Stark shift of morpholine at 8 kV/cm

Treat morpholine (SMILES C1COCCN1), in one puckered conformation, as a rigid rotor with principal axes a, b and c, ignoring nuclear spin and any torsion or inversion (whose tunnelling can average away a component of a real dipole). Its calculated dipole (B3LYP/def2-SVPD) is 1.58 D along the a axis and 0.2 D along the c axis. With no angular momentum about the field, a state is a function of the field's direction n = (x, y, z) in the frame (a, b, c). In GHz, with its rounded rotational constants, a coupling of 0.5034 per D·kV/cm and L = −i n×∇ on the unit sphere,

H = 4.91 L_x² + 4.64 L_y² + 2.67 L_z² − 6.36x − 0.81z.

Bound its lowest eigenvalue E, and how well 8 kV/cm orients the dipole. All claims are about this model, not about experiment.

Bounds, including derived ones and any figure marked "at least", are rounded outwards (lower ones down, upper ones up), and the field term's minimum is rounded down. Gaps and percentages come from the printed bounds.

The field term alone gives E ≥ −6.41138. To use the kinetic energy, take Barta's bound E ≥ min Hψ/ψ with ψ = exp(k·n). The linear part of this local energy is (7.31k_x − 6.36)x + (9.55k_z − 0.81)z, when k_y = 0, and the rest is −4.91(n×k)_x² − 4.64(n×k)_y² − 2.67(n×k)_z². Cancelling the linear part, with k ≈ (0.87, 0, 0.0848), proves E ≥ −3.55. The better choice k = (0.61, 0, 0.064) has

Hψ/ψ ≈ −1.9009x − 0.1988z − 0.019x² + 0.3623xz − 1.0136y² − 1.7265z².

Add 1.746(x² + y² + z² − 1), which is zero, and complete the squares:

1.727(x + 0.1049z − 0.5503)² + 0.7324y² + 0.0004555(z + 0.6439)² − 2.2693.

Done in exact fractions, this gives E ≥ −2.270.

From above, k = (0.75, 0, 0.08) has |⟨n⟩| = coth 2|k| − 1/(2|k|) = 0.440026, with |k| = 0.754255, and energy (0.440026/0.754255)(3.655·0.75² + 4.775·0.08² − 6.36·0.75 − 0.81·0.08). Hence E ≤ −1.603.

For a convergent ladder, keep the spherical harmonics up to J, and within the rest replace the field term by its minimum, about −6.41138. That lowers H and leaves only shell J + 1 coupled; higher shells lie above 2.67(J + 2)(J + 3) − 6.41138. At J = 0 the coupled levels solve E = −6.36²/[3(0.899 − E)] − 0.81²/[3(3.139 − E)], the rest of shell 1 lies at 1.169, and the bound is the least of all these.

J | lower | Ritz (upper) | gap/|E| | time
0 | −3.3 | 0 | 204% | 4 ms
1 | −1.65 | −1.54 | 6.8% | 4 ms
2 | −1.61638 | −1.61542 | 0.059% | 5 ms
3 | −1.6162350 | −1.6162317 | 0.00020% | 5 ms
4 | −1.6162347 | −1.6162346 | 6.2×10⁻⁶% | 6 ms

So the exponentials miss E by 40% from below and 0.82% from above, and the ladder passes them at J = 1 and J = 2. Second-order perturbation theory, −(6.36²/7.31 + 0.81²/9.55)/3 = −1.867, is too low by at least 0.25. Harmonic libration about the field, with quanta 5.890 and 7.713, gives half their sum less 6.41138, or 0.39, too high by at least 2.0. Taken alone, the dipole along a gives [−1.5982, −1.5981] and the dipole along c gives [−0.022861, −0.022860]; their sum is too low by at least 0.0047.

E is concave in the field, and its slope against the relative field is −√(6.36² + 0.81²)⟨cos⟩, for the angle between dipole and field. At 7.92 and 8.08 kV/cm it is at least −1.58773 and −1.64492, against at most −1.61623 midway. So (−1.58773 + 1.61623)/0.01 ≤ √(6.36² + 0.81²)⟨cos⟩ ≤ (−1.61623 + 1.64492)/0.01, and for morpholine ⟨cos⟩ lies in [0.4445, 0.4475]. The last Ritz state has ⟨n⟩ = (0.444, 0, 0.045), uncertified, for a dipole along (0.992, 0, 0.126). The next eigenvalue of this H, 7.31 above E without a field, lies in [6.950352, 6.950353] by the last row's matrices, which is 8.56658 to 8.56659 above it.

Gaps and ratios use the printed bounds unless stated. Intermediate decimals and uncertified values are each rounded from full precision. The comparisons with E use the table's best bounds, which are tighter than the worked exponentials'.